Order of two Bloch levels at Γ in a tetragonal lattice with space group P4/mmm

A particle in the infinite continuum has H = −∇² + V, with

V = 0.2 C₁ + 0.2 C₂
C₁ = cos x cos z + cos y cos z
C₂ = cos x cos 2z + cos y cos 2z

The coordinates are the phases bᵢ·r of the cell's reciprocal basis, so ∇² = ∂x² + ∂y² + 0.25∂z², with energies in units of ħ²b₁²/2m. Reciprocal vectors G = (h, j, l) have integer entries, and |G|² = h² + j² + 0.25l².

At Bloch vector k = (0, 0, 0), sector A is even under (x, y, z) → (−x, y, z) and (x, y, −z), and odd under (y, x, z). Sector B is even under (x, −y, z) and (x, −y, −z), and odd under (−x, y, z). Bound their lowest levels, E_A and E_B, and Δ = E_B − E_A.

Bounds are rounded outwards (lower ones down, upper ones up), and each term in a sum's upper bound is rounded up. Percentages and bounds on Δ come from the printed numbers.

Term by term, V ≥ v = −(0.2×2 + 0.2×2) = −0.8.

Sector A has symmetrized waves of kinetic energy 1, 1.25, 2, …, of which three are needed.

function | kinetic energy t | mean square
f₁ = cos x − cos y | 1 | 1
f₂ = cos 2x cos z − cos 2y cos z | 4.25 | 1/2
f₃ = cos 2x cos 2z − cos 2y cos 2z | 5 | 1/2

C₁f₁ = (1/2) f₂
C₂f₁ = (1/2) f₃
Vf₁ = 0.1 f₂ + 0.1 f₃

So f₁ has energy θ = 1, and squared couplings (after normalization) w₂ = 0.1²/2 = 0.005 and w₃ = 0.1²/2 = 0.005. W = V − v is nonnegative with mean 0.8 in f₁, so Cauchy–Schwarz gives W ≥ |Wf₁⟩⟨Wf₁|/⟨f₁, Wf₁⟩ (Aronszajn). This rank-one term lifts the lowest level of −∇² + v from 0.2 to at least E, for any E between that and the next level, 0.45, at which Σ w/(t + v − E) ≤ 0.8²/(E − 0.2) − 0.8. At E = 0.44 the left side is 0.005/3.01 + 0.005/3.76 ≤ 0.002 + 0.002 = 0.004 and the right is at least 1.866, so E_A ≥ 0.44. V averages 0 in f₂, so f₁ + u f₂ has energy (1 + 0.1 u + 2.125 u²)/(1 + 0.5 u²), and u = −0.031 gives E_A ≤ 1.00.

Sector B starts at t = 1, 1.25, 2, …, of which five are needed.

function | t | mean square
g₁ = sin x | 1 | 1/2
g₂ = sin x cos y cos z | 2.25 | 1/8
g₃ = sin x cos y cos 2z | 3 | 1/8
g₄ = sin 2x cos z | 4.25 | 1/4
g₅ = sin 2x cos 2z | 5 | 1/4

C₁g₁ = g₂ + (1/2) g₄
C₂g₁ = g₃ + (1/2) g₅
Vg₁ = 0.2 g₂ + 0.2 g₃ + 0.1 g₄ + 0.1 g₅

Here θ = 1, and w₂ = 0.2²/4 = 0.01, w₃ = 0.2²/4 = 0.01, w₄ = 0.1²/2 = 0.005 and w₅ = 0.1²/2 = 0.005. Now W has mean 0.8, and E = 0.44 lies between 0.2 and 0.45. The sum is 0.01/1.01 + 0.01/1.76 + 0.005/3.01 + 0.005/3.76 ≤ 0.010 + 0.006 + 0.002 + 0.002 = 0.020, against 0.8²/0.24 − 0.8 ≥ 1.866, so E_B ≥ 0.44. V averages 0 in g₂, so g₁ + u g₂ has energy (1 + 0.1 u + 0.5625 u²)/(1 + 0.25 u²), and u = −0.16 gives E_B ≤ 1.00.

So far −0.56 ≤ Δ ≤ 0.56, which leaves the order open. Now let P project on a sector's n functions of least kinetic energy, listed above or not. Ritz's upper bound ignores the rest. Schur's lower bound keeps the couplings to them, but lowers V to −0.8 among them. Aronszajn's lowers W = V + 0.8 ≥ 0 to WP(PWP)⁻¹PW, and also bounds the second level, which Temple's inequality needs.

sector | n | Ritz (upper) | Schur | Aronszajn | Temple | (upper − best lower)/splitting | time
A | 1 | 1.00 | 0.44 | 0.44 | no bound | 4124% | 5 ms
A | 3 | 1.0000 | 0.9963 | 0.9964 | 0.9591 | 27% | 3 ms
A | 9 | 0.9971912 | 0.9971841 | 0.9971842 | 0.9970383 | 0.052% | 5 ms
A | 21 | 0.99718558 | 0.99718507 | 0.99718507 | 0.99716603 | 0.0038% | 5 ms
A | 47 | 0.99718512 | 0.99718511 | 0.99718511 | 0.99718510 | 7.4×10⁻⁵% | 9 ms
B | 1 | 1.00 | 0.44 | 0.44 | no bound | 4124% | 5 ms
B | 4 | 1.000 | 0.965 | 0.967 | 0.857 | 243% | 5 ms
B | 10 | 0.9851 | 0.9832 | 0.9832 | 0.9605 | 14% | 5 ms
B | 23 | 0.9836111 | 0.9836048 | 0.9836048 | 0.9834184 | 0.046% | 6 ms
B | 53 | 0.98360537 | 0.98360536 | 0.98360536 | 0.98360493 | 7.4×10⁻⁵% | 10 ms

Hence −0.01357976 ≤ Δ ≤ −0.01357974, and B is lower. Among all the levels at this k (uncertified), E_A is band 8 and E_B is shared by bands 6 and 7.

First-order perturbation theory gives Δ = 0, missing the splitting. Second order gives 1 − 0.005/3.25 − 0.005/4 ≈ 0.9972115 for A, which is provably too high, by about 0.19% of |Δ|. For B it gives 1 − 0.01/1.25 − 0.01/2 − 0.005/3.25 − 0.005/4 ≈ 0.9842115, which is provably too high, by about 4.5% of |Δ|.

Against E_B ≈ 0.983605, at n = 10 the Ritz value, 0.985073, is 0.001468 too high and the Schur bound, 0.983275, is 0.000330 too low. The omitted part of the state has mean kinetic energy 5.04 and mean potential −0.08 (uncertified), where the bound assumes −0.8. Giving every omitted function the least of their kinetic energies, 5, makes the Schur bound 0.983248, which multiplies its error by 1.1.